Bosons with pair hopping on the square brush at filling 1/2

Each site of the infinite square brush (a square lattice of A sites, each with one B site hanging from it) holds any number of bosons, n = b†b. An A site (1/2 of all) has 4 square bonds and 1 pendant bond, and a B site has 1 pendant bond.
H = −Σ_square K_ij − ¼ Σ_pendant K_ij + Σ u_i, with K_ij = b_i†b_j + 0.05b_i†²b_j² + h.c. and u = n(n − 1).
Bound e, the lowest energy per site at mean density ⟨n⟩ = 1/2.

Bounds and percentage ranges are rounded outwards (lower ends down, upper ends up), and the tail's coefficients down. Gaps and other percentages come from the printed numbers.

Anderson's bound writes H as a sum of overlapping cluster Hamiltonians h, each at least its lowest level. A chemical potential handles the density: replacing u by v = u + 2.8n shifts e by 1.4. Each h conserves N = Σ n, so small N can be diagonalized (levels at or near the minimum are rounded down, to certified floors). For the tail of large N, h is bounded by a sum of one-site floors, since K_ij ≤ κ_i + κ_j with κ = 0.95n + 0.05n².
A square bond has h = −K₁₂ + (4/17)(v₁ + v₂). On |1, 1⟩, |2, 0⟩ (symmetrized) it is [112/85, −2; −2, 287/170]. For N = 0…4 the lowest levels are 0, −0.341, −0.5057, −0.489, −0.29. For whole n the floor is (63/340)n² − (179/340)n ≥ 0.3n − 31/34 on each end, so h ≥ 0.3N − 31/17, which is at least −0.3236 from N = 5 on.
A pendant bond, from A to B, has h = −¼K₁₂ + (1/17)v₁ + v₂. On |0, 2⟩, |1, 1⟩, |2, 0⟩ it is [7.6, −¼√2, −0.025; −¼√2, 252/85, −¼√2; −0.025, −¼√2, 38/85]. For N = 0…2 the lowest levels are 0, 0.141, 0.398. For whole n the floor is (63/1360)n² − 0.13162n ≥ 0.1n − 0.27795 on A and 0.9875n² + 1.5625n ≥ 0.1n on B, so h ≥ 0.1N − 0.27795, which is at least 0.022 from N = 3 on.
So e ≥ −1.4 − 0.5057 + 1/2 × 0 ≥ −1.906.

For the star of bonds around an A site, let h be 0.58u + 1.32n at the centre, plus the mean of 0.42u + 1.52n − 2K over its 4 square neighbours, plus u + 2.84n − 0.25K for its pendant neighbour. For N = 0…7 the lowest levels are 0, −0.261, −0.439, −0.55, −0.6038, −0.6033, −0.551, −0.45, and none is below −0.300 from there to N = 13. For whole n the floor is 0.4675n² − 1.3975n ≥ 0.2n − 1.325 on the centre, 0.08n² − 0.2n ≥ 0.2n − 0.48 on each of 4 tips and 0.9875n² + 1.6025n ≥ 0.2n on one tip, so h ≥ 0.2N − 3.245, which is at least −0.445 from N = 14 on. The stars add up to H with u replaced by u + 2.84n, so e ≥ −1.42 + 1/2 × (−0.6038) ≥ −1.722.

Trial states bound e from above. The best Gutzwiller product of one-site states that was found has probabilities P(0), P(1), … ≈ 0.321, 0.428, 0.198, 0.046, 0.006, 0.001, <0.001, … with |⟨b⟩| = 0.99 on A, and 0.991, 0.009, <0.001, … with |⟨b⟩| = 0.09 on B. From its unrounded amplitudes, on-site energy 0.381 and hopping −2.043 give e ≤ −1.662. Products of clusters of 2 and 1 sites, holding 1/4 of the square bonds, give −1.663. Those of 4 and 1 sites, holding 1/2 of the square bonds, give −1.666.

In the table, a cluster's bonds first have equal weights within a class, each with its share of its ends. Then each u, n and bond gets its own weight. The chemical potential is optimized for every entry. Sectors up to the listed N (lower for a row's smaller clusters) are certified one by one, on symmetric states, which hold the lowest level by Perron–Frobenius. An asterisk means that the tail's floor is reached, so a higher N could do better. Gaps from the reweighted bounds to −1.666 are relative to T = 2.04, the size of the hopping energy in the cluster product.
clusters | sites | N ≤ | states in the largest sector | e ≥ (equal) | e ≥ (reweighted) | gap | seconds
bonds | 2, 2 | 24 | 25 | −1.904 | −1.825* | 7.8% | 0.2
4-rings + pendant bonds | 4, 2 | 21 | 286 | −1.829 | −1.750* | 4.1% | 0.6
stars | 6 | 15 | 1333 | −1.724 | −1.722 | 2.7% | 0.4
two 4-rings on one bond + pendant bonds | 6, 2 | 31 | 94656 | −1.808 | −1.726* | 2.9% | 49

Once averaged over the lattice's symmetries, a state has the same ⟨n⟩, ⟨u⟩ and ⟨K⟩ throughout each class, and reweighting exploits that. The optimum of the equally weighted stars has these uncertified averages:
part | averages | its best share of the class's u or K
α: 1 A site of degree 5 | ⟨n⟩ = 0.98, ⟨u⟩ = 0.64 | 0.58
β: 4 A sites of degree 1 | ⟨n⟩ = 1.01, ⟨u⟩ = 0.65 | 0.42
γ: 1 B site of degree 1 | ⟨n⟩ = 0.01, ⟨u⟩ = 0.0001 | 1.00
4 square bonds α–β | ⟨K⟩ = 2.02 | 1.00
1 pendant bond α–γ | ⟨K⟩ = 0.18 | 1.00
After reweighting, ⟨u⟩ = 0.65 on A sites, ⟨u⟩ = 0.0001 on B sites, ⟨K⟩ = 2.02 on square bonds and ⟨K⟩ = 0.17 on pendant bonds. Leaving the weights of n or of u unoptimized gives −1.724 or −1.722. With all weights free, also making equivalent sites agree on every P(n) up to n = 4 adds nothing visible. At the reweighted optimum (−1.722) the 6-site cluster has N = 4 and 5 with weights 0.03 and 0.97. Thus −1.722 ≤ e ≤ −1.666, and the Gutzwiller bound is too high by 0.19% to 3.0% of T.

With the hopping scaled by s, using reweighted stars:
s | e ≥ | Gutzwiller e ≤ | its largest |⟨b⟩|
1/4 | −0.270 | −0.236 | 0.80
1/2 | −0.716 | −0.663 | 0.95
3/4 | −1.214 | −1.155 | 0.98
5/4 | −2.235 | −2.175 | 0.99
As e is concave in s, the true hopping energy at s = 1 is at least (−2.235 + 1.666)/0.25 = −2.276 and at most (−1.666 + 0.716)/0.5 = −1.9.